Lower bounds from spin-reflection positivity for an open chain of 8 sites in the attractive Hubbard model

The eight sites have one orbital each, and the seven bonds are 1–2–…–8. The Hamiltonian is H = −t Σ hᵢⱼ + U Σ nᵢ↑nᵢ↓, where hᵢⱼ = Σσ (c†ᵢσ cⱼσ + h.c.) hops along a bond. Here t = 1 and U = −6, so energies are in units of t.

E(N) is the lowest energy of this finite lattice model with N electrons. We certify E(4) and its even neighbours.

Bounds are rounded outwards (lower ones down, upper ones up), unless marked ≈. Differences and percentages come from the printed numbers, and errors marked < are rounded up.

Every multiplet of 4 electrons has a state with two of each spin. Its amplitudes form a 28×28 matrix W, indexed by the up and down occupations a and b. H acts as L(W) = TW + WT + D∘W, where T is the one-body operator for two spinless fermions, ∘ multiplies entries and D(a, b) = −6a·b. So D is minus a Gram matrix.

Replacing a Hermitian W by |W| can't raise that term and changes no other, so some lowest state has W₀ ⪰ 0 (Lieb). If W ≻ 0 and L(W) ⪰ eW, then E(4) tr(W₀W) = tr(W₀L(W)) ≥ e tr(W₀W). This matrix form of Barta's bound needs only 28×28 factorizations for 784 amplitudes. The one-electron levels are ±1.879, ±1.532, ±1 and ±0.347. W = 1 has L(W) = 2T − 12, so the lowest two give e ≈ 2×(−3.411) − 12 = −18.822. The best determinant found gives −13.35129 and a converged Lanczos vector −14.17275. Errors below are measured from the latter, as shares of the correlation energy between the two, 0.82146.

The matrix exp(−βT) is a number-projected BCS state, and multiplying its entries by exp(−gD), a Gutzwiller factor, keeps it positive. With tr W² = 1 and δ = 10⁻⁷ added to the diagonal, the largest e and the Rayleigh quotient bracket E(4) (a dash is below −100):

β | g = 0 | g = 0.05 | g = 0.1 | g = 0.2 | g = 0.3
0.15 | [−16.4, −13.36] | [−16.9, −13.0] | [−17.3, −12.8] | [−18.0, −12.5] | [−18.4, −12.2]
0.3 | [−14.99, −13.85] | [−15.5, −13.70] | [−16.1, −13.45] | [−17.2, −12.9] | [−17.9, −12.5]
0.4 | [−20.8, −13.82] | [−14.70, −13.88] | [−15.5, −13.70] | [−16.7, −13.1] | [−17.6, −12.6]
0.7 | [−54, −13.0] | [−22.5, −13.76] | [−14.84, −13.99] | [−15.7, −13.64] | [−16.9, −13.0]
1.5 | [–, −11.3] | [−38, −12.7] | [−20.7, −13.60] | [−15.9, −13.98] | [−16.0, −13.47]
3 | [–, −10.5] | [−44, −11.9] | [−27, −12.9] | [−18.9, −13.84] | [−17.2, −13.54]

The best lower bound here, at β = 0.4 and g = 0.05, errs by 64%, and the best upper bound, at β = 0.7 and g = 0.1, by 22%. Lanczos vectors grown from W = 1 needn't be positive, so δ is tuned for their lower bounds.

steps | least eigenvalue of W | δ | E(4) ≥ | error | E(4) ≤ | error
4 | 0.04 | 0.03 | −14.85 | 82% | −13.957 | 26%
8 | −0.01 | 0.03 | −14.85 | 82% | −14.140 | 4.0%
12 | 0.006 | 0.01 | −14.75 | 70% | −14.1684 | 0.53%
16 | 0.002 | 0.003 | −14.30 | 15% | −14.17243 | 0.039%
24 | 0.002 | 10⁻⁴ | −14.193 | 2.5% | −14.17275 | <0.002%

After 59 Lanczos steps, W's eigenvalues begin 0.650, 0.384, 0.334, 0.272 and 0.258. With δ = 10⁻⁷ it proves −14.17277 ≤ E(4) ≤ −14.17275, in 0.01 s. Other sectors go the same way.

N | size of W | free electrons | E(N) ≥ | E(N) ≤ | E(N) − E(N − 2)
2 | 8 | −3.758 | −7.1668 | −7.1667 | –
4 | 28 | −6.822 | −14.1728 | −14.1727 | [−7.0061, −7.0059]
6 | 56 | −8.822 | −20.8678 | −20.8677 | [−6.6951, −6.6949]
8 | 70 | −9.516 | −27.1039 | −27.1038 | [−6.2362, −6.2360]

So at N = 4 the next pair costs 0.3108 to 0.3112 more than the last, against 1.064 for free electrons.